Combining N-representability conditions on a budget: 10 electrons in 8 orbitals of the molecule CC(N)[SiH](O)Cl with its C2–H10 bond stretched to 1.85 Å

The molecule C₂H₈ClNOSi (SMILES CC(N)[SiH](O)Cl, with its heavy atoms numbered from the left), with its C2–H10 bond stretched from 1.10 to 1.85 Å. Bond lengths in Å: C2–N 1.47; C2–Si 1.92. We keep 10 electrons in 8 localized RHF/6-31G orbitals, and freeze the other 56. Filled in the mean field: 1 = σ(C2–N), 2 = σ(C2–Si), 3 = sp(N), 4 = p(Cl), 5 = σ(C2–H10). Empty: 6 = σ*(C2–H10), 7 = σ*(C2–Si), 8 = σ*(C2–N).

H = Σ h_pq E_pq + ½ Σ (pq|rs)(E_pq E_rs − δ_qr E_ps), where E_pq = a_p†a_q + b_p†b_q, and a and b annihilate up and down electrons. Our bounds are for this finite model, defined by these rounded integrals, with h_pq = h_qp, (pq|rs) = (qp|rs) = (rs|pq) and all others zero. Repulsion integrals under 12 were replaced by their mean field. All energies are in millihartree.
h11 = −4309, h22 = −3649, h33 = −3493, h44 = −2265, h55 = −2957, h66 = −2893, h77 = −2716, h88 = −3363, h12 = −200, h13 = −121, h14 = −3, h15 = −64, h16 = −41, h17 = −36, h18 = 14, h23 = −39, h24 = 23, h25 = −79, h26 = −47, h27 = −406, h28 = −122, h34 = −4, h35 = −21, h36 = 31, h38 = 110, h45 = −10, h47 = −10, h56 = −548, h57 = −33, h58 = −85, h67 = 1, h68 = −26, h78 = 4
(11|11) = 724, (11|22) = 394, (11|33) = 513, (11|44) = 158, (11|55) = 327, (11|66) = 380, (11|77) = 347, (11|88) = 662, (22|22) = 609, (22|33) = 269, (22|44) = 198, (22|55) = 336, (22|66) = 384, (22|77) = 487, (22|88) = 423, (33|33) = 710, (33|44) = 146, (33|55) = 235, (33|66) = 257, (33|77) = 245, (33|88) = 496, (44|44) = 513, (44|55) = 132, (44|66) = 138, (44|77) = 224, (44|88) = 158, (55|55) = 478, (55|66) = 480, (55|77) = 287, (55|88) = 342, (66|66) = 525, (66|77) = 328, (66|88) = 405, (77|77) = 439, (77|88) = 369, (88|88) = 660
(12|12) = 16, (13|13) = 36, (16|16) = 17, (18|18) = 170, (25|25) = 20, (26|26) = 26, (27|27) = 111, (28|28) = 24, (38|38) = 29, (56|56) = 158, (58|58) = 13, (67|67) = 15, (68|68) = 23, (78|78) = 17
(11|12) = 25, (11|18) = −42, (11|27) = 91, (11|28) = 36, (11|38) = −30, (11|56) = 112, (11|58) = 24, (11|67) = −19, (11|68) = 13, (22|12) = 18, (22|17) = 18, (22|18) = 88, (22|27) = 80, (22|38) = −19, (22|47) = 18, (22|56) = 116, (22|57) = 16, (22|68) = −21, (33|12) = 13, (33|13) = 36, (33|18) = −138, (33|27) = 30, (33|28) = 25, (33|36) = −31, (33|56) = 48, (33|58) = 19, (33|68) = 15, (44|27) = −25, (44|47) = −26, (44|56) = 23, (55|15) = 15, (55|16) = 20, (55|18) = 60, (55|25) = 28, (55|26) = 23, (55|27) = 67, (55|38) = −13, (55|56) = −14, (66|15) = 14, (66|16) = 18, (66|18) = 82, (66|25) = 23, (66|26) = 19, (66|27) = 97, (66|36) = 12, (66|38) = −17, (66|47) = 12, (66|56) = 19, (77|12) = 13, (77|17) = 12, (77|18) = 71, (77|27) = 42, (77|38) = −16, (77|47) = 13, (77|56) = 95, (77|57) = 13, (77|68) = −14, (88|12) = 19, (88|18) = −14, (88|27) = 111, (88|28) = 25, (88|38) = −24, (88|47) = 13, (88|56) = 125, (88|58) = 17, (88|67) = −18
(12|28) = 17, (12|78) = 13, (13|18) = −14, (13|38) = −25, (15|16) = 13, (15|68) = 13, (16|58) = 12, (16|68) = 17, (17|28) = 12, (17|78) = 12, (18|27) = 45, (18|36) = 15, (18|56) = 43, (25|26) = 22, (25|67) = 13, (26|67) = 17, (27|56) = 48, (28|78) = 18, (58|68) = 16

What is the best lower bound on the energy E of the lowest singlet that we can find, if the conditions that we add to P, Q and G may cost 3000 in all? The variational 2-RDM (two-electron reduced density matrix) lower bound, or bootstrap, is a semidefinite program. Its unknowns are the one- and two-body moments (expectation values), and it minimizes ⟨H⟩ under conditions that the true state meets. The moments that it finds, the minimizer, need not be those of any state. They can be taken real, and averaged over spin rotations. We start with the sum rules ⟨N⟩ = 10, ⟨E_pq N⟩ = 10⟨E_pq⟩ and ⟨S²⟩ = 0, and with ⟨O†O⟩ ≥ 0 for every O that removes two electrons (the P condition), adds two (Q) or moves one (G).

For orbital 1, say, α1 = a1†a1, β1 = b1†b1, α1′ = 1 − α1, n1 = E11, m1 = 2 − n1, S1 is its spin, and s1 and d1 project on single and double occupation. A configuration lists the number of electrons in each orbital. The upper bound comes from a truncated configuration-interaction (CI) trial state, here multireference CISD (up to two electrons moved from 22222000 or 22220200), at −19695.609. Its main configurations, with their weights rounded down, are 22222000 93.0%, 22220200 4.7%, 02222002 0.69%, 20222020 0.52%, 21221110 0.28%, 12221101 0.15%. We build several such states with the help of full CI, which is affordable here, and pick one with a small error. Full CI also guides the search, by showing how much is left to gain. Numbers are computed in floating point unless they are called proved. Proved bounds are rounded outwards. Unproved energies and gains can be off by 1 in their last digit, as we round them so that they add up. Working uses the printed numbers, an expectation value given without working uses the unrounded moments, and a 0 may be a small number rounded.

P, Q and G give −19701.230, which leaves a gap of 5.621. We show a few of the moments, rounded, in units of 10⁻⁴. We mostly pick ones that differ a lot from the trial state's, or that a test below depends on.
moment | meaning | trial state | minimizer
d8 | σ*(C2–N) doubly occupied | 79 | 103
m5n7 | holes in σ(C2–H10) times electrons in σ*(C2–Si) | 53 | 186
n6n7 | electrons in σ*(C2–H10) times electrons in σ*(C2–Si) | 51 | 194
S2·S8 | spin correlation of σ(C2–Si) and σ*(C2–N) | 3 | 10
S7·S8 | spin correlation of σ*(C2–Si) and σ*(C2–N) | −7 | −13
E81² | a pair from σ(C2–N) to σ*(C2–N) | −1693 | −1857
E21E87 | electrons from σ(C2–N) to σ(C2–Si) and from σ*(C2–Si) to σ*(C2–N) | −122 | −188
Against the trial state, the minimizer changes the terms of H that move no electrons by +8.48. Among the others, it saves most on moving a pair from σ(C2–N) to σ*(C2–N) (−2.77), then a pair from σ(C2–Si) to σ*(C2–Si) (−1.99), then two electrons from σ(C2–Si) and σ(C2–H10) to σ*(C2–H10) and σ*(C2–Si) (−1.95).
With K = n6 + n7 + n8 electrons excited, ⟨K(K − 1)⟩/⟨K⟩ would be 1 for double excitations alone. It is 1.05 in the trial state and 1.47 in the minimizer, whose excitations come in larger bunches.

Erdahl's T1 condition is ⟨O†O + OO†⟩ ≥ 0 for any sum O of products of three annihilators. The three-body terms cancel. T2 is like T1, but for products of a creator followed by two annihilators. The negative eigenvalues of the whole T1 matrix, over spin orbitals, add up to −1117 in those units, with most weight on products of the orbitals 257 (6%), 256 (6%), 168 (6%) and 267 (6%). Those of T2 add up to −6045, led by 6†27 (3%), 6†56 (3%), 5†27 (3%) and 5†56 (3%).

To find the numbered tests, we scan thousands of simple inequalities at the minimizer, and pick a few that it breaks, favouring short ones with a large estimated gain.

(1) The spin of σ(C2–Si) can couple to σ*(C2–N) only while that holds one electron, and S2·S8 is −¾ in a singlet and ¼ in a triplet. So S2·S8 ≤ ¼ s8.
⟨¼ s8 − S2·S8⟩ = ¼(17) − 10 = −5.75, which is impossible. The trial state gives 5.

(2) This tests the amplitude for moving two electrons from σ(C2–N) and σ*(C2–H10) to σ(C2–H10) and σ*(C2–N) with the T2 operators u = b8†a1a8, v = b7†a2a8 and w = b6†a5a8, writing (u,v) for ⟨u†v + vu†⟩.
(u,u) = ⟨α1α8β8′ + α1′α8′β8⟩ = ⟨α8 − α1′α8 + α1′β8 − α8β8⟩ = 112 − 106 + 99 − 103 = 2
(v,v) = ⟨α2β7′α8 + α2′β7α8′⟩ = ⟨α8 + α2′β7 − α2′α8 − β7α8⟩ = 112 + 85 − 22 − 31 = 144
(w,w) = ⟨α5β6′α8 + α5′β6α8′⟩ = ⟨α8 + α5′β6 − α5′α8 − β6α8⟩ = 112 + 522 − 23 − 30 = 581
(u,v) = ⟨−a2†b8†b7a1⟩ = 37
(u,w) = ⟨−a5†b8†b6a1⟩ = 82
(v,w) = ⟨−a5†b7†b6a2⟩ = 36
For O = 10u − 2v − w, (O,O) = 100(2) + 4(144) + 581 − 40(37) − 20(82) + 4(36) = −1619, which is impossible. The trial state gives 274.

(3) The spin of σ*(C2–N) can't pair fully with σ(C2–N) and σ*(C2–Si) at once. They have spin j ≤ 1, and its product with a spin ½ is at least −(j + 1)/2. So S8·(S1 + S7) ≥ −s8.
⟨s8 + S1·S8 + S7·S8⟩ = 17 + (−12) + (−13) = −8, which is impossible. The trial state gives 12.9.

(4) This tests the amplitude for moving two electrons from σ(C2–N) and σ*(C2–H10) to σ(C2–H10) and σ*(C2–N) with the T2 operators u = b8†a1a8, v = b2†a1a2 and w = b6†a5a8.
(u,u) = ⟨α1α8β8′ + α1′α8′β8⟩ = ⟨α8 − α1′α8 + α1′β8 − α8β8⟩ = 112 − 106 + 99 − 103 = 2
(v,v) = ⟨α1α2β2′ + α1′α2′β2⟩ = ⟨β2′ + α1′α2′ − α1′β2′ − α2′β2′⟩ = 107 + 16 − 22 − 89 = 12
(w,w) = ⟨α5β6′α8 + α5′β6α8′⟩ = ⟨α8 + α5′β6 − α5′α8 − β6α8⟩ = 112 + 522 − 23 − 30 = 581
(u,v) = ⟨−a2†b8†b2a8⟩ = 7
(u,w) = ⟨−a5†b8†b6a1⟩ = 82
(v,w) = 0
For O = 8u − 2v − w, (O,O) = 64(2) + 4(12) + 581 − 32(7) − 16(82) + 4(0) = −779, which is impossible. The trial state gives 282.

T2′ extends T2 by letting each of its two squares add its own single annihilators, on any of the same orbitals, to O. Three sets in braces give the orbitals for each of O's three factors. Doublet or quartet limits O to that spin. We can ask that a few orbitals have a positive reduced density matrix, with only the electron numbers and spins that the other orbitals can complete. Its higher moments are new unknowns, shared with any other condition on those orbitals.
A condition's cost is its number of Lagrange multipliers: one for an equation or inequality, and r(r + 1)/2 for each spin block with r rows, which makes 6304 for P, Q and G. Its least eigenvalue is that of its matrix at the current minimizer, in the moments' units, with a row for each distinct product of operators. Its gain is the rise in the bound when we add it and solve again. A density matrix has a row for each allowed state. Higher moments are chosen to make the least eigenvalue as large as possible, even where kept conditions share them.
These are the candidates, each tried on its own. Some come from the tests. The others are of types drawn at random, with any orbitals picked from many choices for a large estimated gain, at this minimizer or at the one with another candidate added.
condition | cost | least eigenvalue | gain
(a) (1) for every choice of orbitals | 56 | – | 0.043
(b) T2 on {6,7,8}†{8}{1,2,5} | 216 | −17 | 0.670
(c) T2 on {1,5,8}†{6,8}{1,5,6} | 681 | −33 | 0.877
(d) density matrix of {1,2,7,8} | 902 | −0.65 | 1.400
(e) density matrix of {1,5,6,8} | 902 | −0.94 | 1.361
(f) T2′ on {2,5,6}†{5,6}{2,6,7} | 981 | −51 | 0.609
(g) quartet T2 on {1,3,5,6,7}†{2,6,7,8}{5,6,7,8} | 1275 | −37 | 0.925
(h) T2 on {2,5,6,7}†{2,5,7}{2,6,7} | 1896 | −51 | 0.866

Do the gains add? We try some pairs.
conditions | cost | sum of their gains | gain together
(a) and (b) | 272 | 0.713 | 0.681
(a) and (d) | 958 | 1.443 | 1.401
(a) and (e) | 958 | 1.404 | 1.381
(b) and (c) | 897 | 1.547 | 1.183
(b) and (f) | 1197 | 1.279 | 1.347
(b) and (h) | 2112 | 1.536 | 1.621
(c) and (d) | 1583 | 2.277 | 2.106
(c) and (h) | 2577 | 1.743 | 1.649
(d) and (f) | 1883 | 2.009 | 1.948
(d) and (g) | 2177 | 2.325 | 2.246
(e) and (f) | 1883 | 1.970 | 1.909
(e) and (h) | 2798 | 2.227 | 2.150
Of these pairs, (b) and (c) overlap most, by 0.364. (b) and (h) help each other most, by 0.085.

These are all the combinations that fit the budget and leave no room for another candidate.
conditions | cost | sum of their gains | gain together
(a), (b), (c), (d) and (e) | 2757 | 4.351 | 2.569
(a), (b), (c), (d) and (f) | 2836 | 3.599 | 2.667
(a), (b), (c), (e) and (f) | 2836 | 3.560 | 2.232
(a), (b), (c) and (g) | 2228 | 2.515 | 1.777
(a), (b), (c) and (h) | 2849 | 2.456 | 2.010
(a), (b), (d) and (g) | 2449 | 3.038 | 2.428
(a), (b), (e) and (g) | 2449 | 2.999 | 2.191
(a), (b), (f) and (g) | 2528 | 2.247 | 1.548
(a), (c), (d) and (g) | 2914 | 3.245 | 2.629
(a), (c), (e) and (g) | 2914 | 3.206 | 1.948
(a), (c), (f) and (g) | 2993 | 2.454 | 1.602
(a), (d), (e) and (f) | 2841 | 3.413 | 3.146
(a), (d) and (h) | 2854 | 2.309 | 2.054
(a), (e) and (h) | 2854 | 2.270 | 2.192
(a), (f) and (h) | 2933 | 1.518 | 0.917
We keep (a), (d), (e) and (f). Adding up the separate gains would have chosen (a), (b), (c), (d) and (e), and lost 0.577.

The gap is now 2.475. What is still wrong with the minimizer?
moment | meaning | trial state | minimizer
n6 | electrons in σ*(C2–H10) | 1042 | 1086
n7 | electrons in σ*(C2–Si) | 162 | 187
n7n8 | electrons in σ*(C2–Si) times electrons in σ*(C2–N) | 14 | 47
E72² | a pair from σ(C2–Si) to σ*(C2–Si) | −1485 | −1565
E81E65 | electrons from σ(C2–N) to σ*(C2–N) and from σ(C2–H10) to σ*(C2–H10) | −565 | −676
Against the trial state, the minimizer changes the terms of H that move no electrons by +5.12. Among the others, it saves most on moving two electrons from σ(C2–N) and σ(C2–H10) to σ*(C2–H10) and σ*(C2–N) (−1.09), then a pair from σ(C2–Si) to σ*(C2–Si) (−0.89), then two electrons from σ(C2–Si) and σ(C2–H10) to σ*(C2–H10) and σ*(C2–Si) (−0.81).

The negative eigenvalues of T1 add up to −273, led by 256 (7%), 566 (6%), 378 (6%) and 127 (6%). Those of T2 add up to −1582, led by 5†56 (4%), 6†27 (3%), 6†56 (3%) and 5†27 (3%).

Leaving out each addition in turn would lose 0.000, 1.199, 1.198 and 0.581. So (1) for every choice of orbitals could now be dropped. For comparison, P, Q and G would leave 1.847 with all of T1 at a cost of 15792, or 0.590 with all of T2′ at a cost of 164856.

For the conditions that we kept, the Lagrange multipliers write H as a constant plus terms with nonnegative expectation values (a sum-of-squares certificate, too long to print). Rounding them and the trial state, checking in exact arithmetic and rounding the result outwards proves −19698.085 ≤ E ≤ −19695.609.
Evaluating the certificate in the trial state shows where the remaining gap is, rounded so as to add up: 0.097 in P, 0.329 in Q, 1.234 in G, 0.216 in the density matrix of {1,2,7,8}, 0.250 in the density matrix of {1,5,6,8} and 0.349 in T2′ on {2,5,6}†{5,6}{2,6,7}. The other condition has under 0.001. Full CI gives −19696.113, so 0.504 of the gap is the trial state's own error.